Casimir bounds for Cr₈ as a cubane with a dangling site on each vertex

All 8 sites are Cr³⁺ (s = 3/2). H = Σ J Sᵢ·Sⱼ over 10 bonds (model values, cm⁻¹):
J = 12 on 1–5, 3–7, 4–8
J = 8 on 1–2, 1–3, 1–4, 2–3, 2–4, 3–4
J = 6 on 2–6
Bound E₀, the lowest of its 65,536 energies, by splitting H into solvable pieces.

Bounds are rounded outwards (lower ones down, upper ones up). Gaps, the slack and its shares come from the printed numbers.

If H is a sum of pieces, E₀ is at least the sum of their lowest eigenvalues. S(A) sums the spins on the sites A, so S(A)² = Σ s(s+1) + 2Σ Sᵢ·Sⱼ. Two such spins of sizes a and b, coupled to c (written a ⊗ b → c), have S(A)·S(B) = [c(c+1) − a(a+1) − b(b+1)]/2. Images are under the 6 symmetries generated by (3 4)(7 8) and (1 3)(5 7).

Minimizing each bond, E₀ ≥ −6×8×(3/2)×(3/2 + 1) − 3×12×(3/2)×(3/2 + 1) − 6×(3/2)×(3/2 + 1) = −337.5. That would need S₁·S(2,3,4,5) = −4×3.75 = −15, below its minimum −10.5.

A star is a site with some of its neighbours. A linear program shares the couplings among stars:
  4 S₁·S(2,3,5) ≥ −4×(3/2)×(9/2 + 1) = −33; likewise S₁·S(2,4,5), S₃·S(1,2,7), S₃·S(2,4,7), S₄·S(1,2,8) and S₄·S(2,3,8)
  4 S₁·S₅ ≥ −4×(3/2)×(3/2 + 1) = −15; likewise S₃·S₇ and S₄·S₈
  6 S₂·S₆ ≥ −6×(3/2)×(3/2 + 1) = −22.5
Pairs in several pieces get their full J: 2×4 = 8 on 1–2, 1–3; 3×4 = 12 on 1–5 (and pairs equivalent by symmetry). So E₀ ≥ −6×33 − 3×15 − 22.5 = −265.5. No weights do better: ⟨Sᵢ·Sⱼ⟩ = −2.25 on 1–2, 1–3, 1–4, 2–3, 2–4, 3–4; −3.75 on 1–5, 2–6, 3–7, 4–8 obeys all such inequalities at this energy. But it makes S(1,2,3,4)² = 15 + 2×(−6×2.25) = −12, below its minimum 0.

Adding triangles and tetrahedra:
  4 S(1,2,3,4)² ≥ 0
  12 S₁·S₅ ≥ −12×(3/2)×(3/2 + 1) = −45; likewise S₃·S₇ and S₄·S₈
  6 S₂·S₆ ≥ −6×(3/2)×(3/2 + 1) = −22.5
Subtract the squares' s(s+1) terms, 16×3.75 = 60. So E₀ ≥ −3×45 − 22.5 − 60 = −217.5. Bicliques such as S(1,2)·S(3,4) gain nothing.

S(A)², S(B)² and S(A)·S(B) commute, so mixed pieces are solvable too, bonded or not:
  (5/2) S₁·S(2,3,4,5) + (15/32) S(2,3,4,5)² is least at 3/2 ⊗ 4 → 5/2: (5/2)×(−15/2) + (15/32)×20 = −75/8 [3 images]
  (5/2) S₂·S(1,3,4,6) + (15/32) S(1,3,4,6)² is least at 3/2 ⊗ 4 → 5/2: (5/2)×(−15/2) + (15/32)×20 = −75/8
  −(15/16) S₅·S(2,3,4) + (9/32) S(2,3,4)² is least at 3/2 ⊗ 5/2 → 4: −(15/16)×(15/4) + (9/32)×(35/4) = −135/128 [3 images]
  −(15/16) S₆·S(1,3,4) + (9/32) S(1,3,4)² is least at 3/2 ⊗ 5/2 → 4: −(15/16)×(15/4) + (9/32)×(35/4) = −135/128
  (19/2) S₁·S₅ ≥ −(19/2)×(3/2)×(3/2 + 1) = −285/8; likewise S₃·S₇ and S₄·S₈
  (7/2) S₂·S₆ ≥ −(7/2)×(3/2)×(3/2 + 1) = −105/8
Pairs in several pieces get their full J: 2×5/2 + 2×15/16 + 2×9/16 = 8 on 1–2, 1–3; 19/2 + 5/2 = 12 on 1–5; 15/16 − 15/16 = 0 on 1–6, 1–7, 2–5; 7/2 + 5/2 = 6 on 2–6 (and pairs equivalent by symmetry). Subtract the squares' s(s+1) terms, (87/8)×(15/4) = 1305/32. So E₀ ≥ −3×75/8 − 75/8 − 3×135/128 − 135/128 − 3×285/8 − 105/8 − 1305/32 = −405/2.

Any state's mean energy bounds E₀ from above. A collinear state with 3, 4, 5, 6 down frustrates 1–2, 3–4 and gives −3×27 − 4×18 − 13.5 + 2×18 = −130.5. In a coupled state Sᵢ acts as gᵢS(A) (projection theorem), with g = 1 at first. Joining A to B adds the energy K times the product S(A)·S(B), where K = Σ J gᵢgⱼ over the bonds between them:
  Align S(1,7) to 3: g = 1/2.
  Align S(2,8) to 3: g = 1/2.
  Align S(3,5) to 3: g = 1/2.
  Align S(4,6) to 3: g = 1/2.
  S(1,7) with S(3,5), 3 ⊗ 3 → 0: product (0 − 12 − 12)/2 = −12, K = 8×(1/2)×(1/2) + 2×12×(1/2)×(1/2) = 8, energy −96.
  S(2,8) with S(4,6), 3 ⊗ 3 → 0: product (0 − 12 − 12)/2 = −12, K = 8×(1/2)×(1/2) + 6×(1/2)×(1/2) + 12×(1/2)×(1/2) = 6.5, energy −78.
So E₀ ≤ −96 − 78 = −174, with S = 0.

method | certified E₀ | relative gap to −187.39
10 bonds | ≥ −337.50 | 80%
+ 44 stars | ≥ −265.50 | 42%
+ 5 triangles and tetrahedra | ≥ −217.50 | 16%
+ 3 bicliques | ≥ −217.50 | 16%
12 pieces as above | ≥ −202.50 | 8.1%
SDP, ⟨O†O⟩ ≥ 0 for O linear in the spins (9 moments, <0.1 s) | ≥ −217.51 | 16%
SDP, O quadratic (100 moments, <0.1 s) | ≥ −189.44 | 1.1%
collinear | ≤ −130.50 | 30%
coupled | ≤ −174.00 | 7.1%
matrix-product state (24 multiplets kept, S = 0, 0.6 s) | ≤ −187.39 | 0

Uncertified ⟨Sᵢ·Sⱼ⟩, averaged over images, in the matrix-product state (coupled state in brackets): −0.95 (−1.00) on 1–2, −0.76 (−1.00) on 1–3, −3.49 (−3.00) on 1–5, −3.43 (−3.00) on 2–6. The last split's slack, −187.39 + 202.5 = 15.11, divides among its pieces by how far their means in that state (from unrounded correlations) exceed their minima:
piece | mean | minimum | share with images
9.5 S₁·S₅ | −33.18 | −35.625 | 49%
2.5 S₁·S(2,3,4,5) + (15/32) S(2,3,4,5)² | −8.3 | −9.375 | 21%
−0.9375 S₅·S(2,3,4) + (9/32) S(2,3,4)² | −0.41 | −135/128 | 13%
3.5 S₂·S₆ | −12.0 | −13.125 | 7%
2.5 S₂·S(1,3,4,6) + (15/32) S(1,3,4,6)² | −8.44 | −9.375 | 6%
−0.9375 S₆·S(1,3,4) + (9/32) S(1,3,4)² | −0.49 | −135/128 | 4%